A one-dimensional cluster A₂B₂ with contact forces

The real line holds two bosons A of mass 2 and two bosons B of mass 3. H = Σpᵢ²/2mᵢ + Σgᵢⱼδ(xᵢ − xⱼ) over six pairs (ħ = 1), where g(AA) = −3, g(AB) = −1 and g(BB) = −1. Is A₂B₂ stable, and where is the bottom E of its spectrum?

Decimal bounds, including those on the margin of stability, are rounded outwards (lower ones down, upper ones up). Percentages come from the printed bounds.

A pair of reduced mass μ has the cusp exp(−κ|x|), with κ = −μg: κ(AA) = 3 × 1 = 3, κ(AB) = 1 × 6/5 = 6/5 and κ(BB) = 1 × 3/2 = 3/2. So A₂ is bound at −½ × 3 × 3 = −9/2, AB is bound at −½ × 6/5 × 1 = −3/5 and B₂ is bound at −½ × 3/2 × 1 = −3/4.

Hall–Post: the internal kinetic energy is the sum of the pairs' relative ones with weights (mᵢ + mⱼ)/10, and each weight divides that pair's energy. That gives E ≥ −(9/2)/(2/5) − 4 × (3/5)/(1/2) − (3/4)/(3/5) = −173/10 = −17.3000.

Barta: E is at least the least Hψ/ψ of any positive ψ. The product ψ of the six cusps cancels every δ, and decays in each gap at the rate a = Σκ of the pairs spanning it. With vᵢ = −∂ᵢ ln ψ/mᵢ, the four orderings up to reflection have
ordering | a | v | Hψ/ψ = −Σ½mv² | probability
AABB | 27/5, 24/5, 39/10 | −27/10, 3/10, 3/10, 13/10 | −729/100 − 9/100 − 27/200 − 507/200 = −201/20 | 0.4118
ABAB | 27/5, 69/10, 39/10 | −27/10, −1/2, 3/2, 13/10 | −729/100 − 3/8 − 9/4 − 507/200 = −249/20 | 0.2865
ABBA | 27/5, 69/10, 27/5 | −27/10, −1/2, 1/2, 27/10 | −729/100 − 3/8 − 3/8 − 729/100 = −1533/100 | 0.1034
BAAB | 39/10, 69/10, 39/10 | −13/10, −3/2, 3/2, 13/10 | −507/200 − 9/4 − 9/4 − 507/200 = −957/100 | 0.1983
The least value, in ABBA, proves E ≥ −1533/100 = −15.3300. The probabilities go as 1/Πa, halved for ABBA and BAAB with no separate mirror image, and averaging with their unrounded values gives E ≤ −11.1884.

The v need not be a gradient. Squaring ∂ᵢ + mᵢvᵢ proves E ≥ −max Σ½mv² whenever the separation speeds of two neighbours, before and after their exchange, add up to at least −2g: 6 for AA, 2 for AB and 2 for BB. The optimum rounds to this, with v reversed and negated in mirror images.
ordering | v | Σ½mv²
AABB | −2.85, 0.15, 0.4, 1.4 | 11.325
ABAB | −2.53, −0.54, 1.21, 1.41 | 11.28455
ABBA | −2.3, −0.5, 0.5, 2.3 | 11.33
BAAB | −1.51, −1.5, 1.5, 1.51 | 11.3403
In AABB, for instance, AA has 2 × 3 = 6, AB has 0.25 + 1.75 = 2 with ABAB and BB has 2 × 1 = 2. Hence E ≥ −11.3403.

For an upper bound, let the rate in a gap depend freely on the two groups that it separates: a = 5.3 for A–AB₂, 4.2 for B–A₂B, 5.2 for A₂–B₂ and 6.9 for AB–AB.
ordering | probability, rounded to sum to 1 | v | Σ½mv² | contacts Σga
AABB | 0.3956 | −2.65, 0.05, 1/3, 1.4 | 10.13 | −15.9 − 5.2 − 4.2 = −25.3
ABAB | 0.2982 | −2.65, −8/15, 1.35, 1.4 | 12.21 | −5.3 − 6.9 − 4.2 = −16.4
ABBA | 0.1181 | −2.65, −8/15, 8/15, 2.65 | 14.90 | −5.3 − 6.9 − 5.3 = −17.5
BAAB | 0.1881 | −1.4, −1.35, 1.35, 1.4 | 9.525 | −4.2 − 20.7 − 4.2 = −29.1
The unrounded entries give E ≤ −11.2391, and sums of 3, 8 and 24 such functions, with identical particles told apart and then symmetrized, give −11.2519, −11.2706 and −11.2740 (0.63 s).

Against E ≤ −11.2740, relative gaps are 53% for Hall–Post, 36% for Barta and 0.37% for the unrounded v, whose bound is −11.3159 (7 ms). Uncertified, the optimum's multipliers (and the trial state) give probability 0.380 (0.388) to AABB, 0.307 (0.300) to ABAB and 0.172 (0.183) to BAAB, the trial state's three likeliest orderings, while ⟨δ⟩ is 3.45 (3.43) for AA, 2.45 (2.44) for AB and 2.46 (2.48) for BB.

The same bound on the fragments gives thresholds of at least −6.8368 for B + A₂B, −21/4 for A₂ + B₂, at least −2.5975 for A + AB₂ and −6/5 for AB + AB. So A₂B₂ is stable, by at least 4.4372, or about 39% of |E|.